Stark shift of 2-(trifluoromethyl)pyrrole at 40 kV/cm

Treat 2-(trifluoromethyl)pyrrole (SMILES FC(F)(F)c1ccc[nH]1) as a rigid rotor with principal axes a, b and c, ignoring nuclear spin and any torsion or inversion (whose tunnelling can average away a component of a real dipole). Its calculated dipole (B3LYP/def2-SVPD) is 2.35 D along the a axis, 1.44 D along the b axis and 0.1 D along the c axis. With no angular momentum about the field, a state is a function of the field's direction n = (x, y, z) in the frame (a, b, c). In GHz, with its rounded rotational constants, a coupling of 0.5034 per D·kV/cm and L = −i n×∇ on the unit sphere,

H = 3.47 L_x² + 1.2 L_y² + 1.06 L_z² − 47.3x − 29y − 2z.

Bound its lowest eigenvalue E, and how well 40 kV/cm orients the dipole. All claims are about this model, not about experiment.

Bounds, including derived ones and any figure marked "at least", are rounded outwards (lower ones down, upper ones up), and the field term's minimum is rounded down. Gaps and percentages come from the printed bounds.

The field term alone gives E ≥ −55.5184. To use the kinetic energy, take Barta's bound E ≥ min Hψ/ψ with ψ = exp(k·n). The linear part of this local energy is (2.26k_x − 47.3)x + (4.53k_y − 29)y + (4.67k_z − 2)z, and the rest is −3.47(n×k)_x² − 1.2(n×k)_y² − 1.06(n×k)_z². Cancelling the linear part, with k ≈ (20.9, 6.4, 0.428), proves E ≥ −669, worse than before. The better choice k = (3.4, 1.76, 0.12) has

Hψ/ψ ≈ −39.616x − 21.027y − 1.44z − 3.301x² + 12.686xy + 0.979xz − 12.304y² + 1.466yz − 24.621z².

Add 24.68(x² + y² + z² − 1), which is zero, and complete the squares:

21.38(x + 0.2967y + 0.0229z − 0.9265)² + 10.49(y + 0.05599z − 0.4418)² + 0.01521(z − 0.4315)² − 45.084.

Done in exact fractions, this gives E ≥ −45.09.

From above, k = (4, 2.06, 0.14) has |⟨n⟩| = coth 2|k| − 1/(2|k|) = 0.8889251, with |k| = 4.501466, and energy (0.8889251/4.501466)(1.13·4² + 2.265·2.06² + 2.335·0.14² − 47.3·4 − 29·2.06 − 2·0.14). Hence E ≤ −43.737.

For a convergent ladder, keep the spherical harmonics up to J, and within the rest replace the field term by its minimum, about −55.5184. That lowers H and leaves only shell J + 1 coupled; higher shells lie above 1.06(J + 2)(J + 3) − 55.5184. At J = 0 the coupled levels solve E = −47.3²/[3(−53.26 − E)] − 29²/[3(−50.99 − E)] − 2²/[3(−50.85 − E)], and the bound is the least of all these.

J | lower | Ritz (upper) | gap/|E| | time
0 | −68 | 0 | 155% | 5 ms
1 | −64 | −30 | 78% | 6 ms
2 | −58 | −39 | 43% | 6 ms
3 | −49.4 | −42.8 | 15% | 8 ms
4 | −44.39 | −43.61 | 1.8% | 7 ms
5 | −43.825 | −43.769 | 0.13% | 10 ms
6 | −43.7920 | −43.7884 | 0.0082% | 10 ms
7 | −43.79025 | −43.79006 | 0.00043% | 10 ms
8 | −43.790169 | −43.790161 | 1.8×10⁻⁵% | 20 ms
9 | −43.790166 | −43.790165 | 2.3×10⁻⁶% | 40 ms

So the exponentials miss E by 3.0% from below and 0.12% from above, and the ladder passes them at J = 4 and J = 5. Second-order perturbation theory, −(47.3²/2.26 + 29²/4.53 + 2²/4.67)/3 = −392, is too low by at least 340. Harmonic libration about the field, with quanta 10.85 and 14.22, gives half their sum less 55.5184, or −42.98, too high by at least 0.81. Taken alone, the dipole along a gives [−37.537, −37.536], the dipole along b gives [−18.927, −18.926] and the dipole along c gives [−0.27439, −0.27438]; their sum is too low by at least 12.

E is concave in the field, and its slope against the relative field is −√(47.3² + 29² + 2²)⟨cos⟩, for the angle between dipole and field. At 39.6 and 40.4 kV/cm it is at least −43.29787 and −44.28278, against at most −43.79016 midway. So (−43.29787 + 43.79016)/0.01 ≤ √(47.3² + 29² + 2²)⟨cos⟩ ≤ (−43.79016 + 44.28278)/0.01, and for 2-(trifluoromethyl)pyrrole ⟨cos⟩ lies in [0.88671, 0.88731]. The last Ritz state has ⟨n⟩ = (0.788, 0.41, 0.028), uncertified, for a dipole along (0.852, 0.522, 0.036). The next eigenvalue of this H, 2.26 above E without a field, lies in [−31.94585, −31.94583] by the last row's matrices, which is 11.8443 to 11.8444 above it.

Gaps and ratios use the printed bounds unless stated. Intermediate decimals and uncertified values are each rounded from full precision. The comparisons with E use the table's best bounds, which are tighter than the worked exponentials'.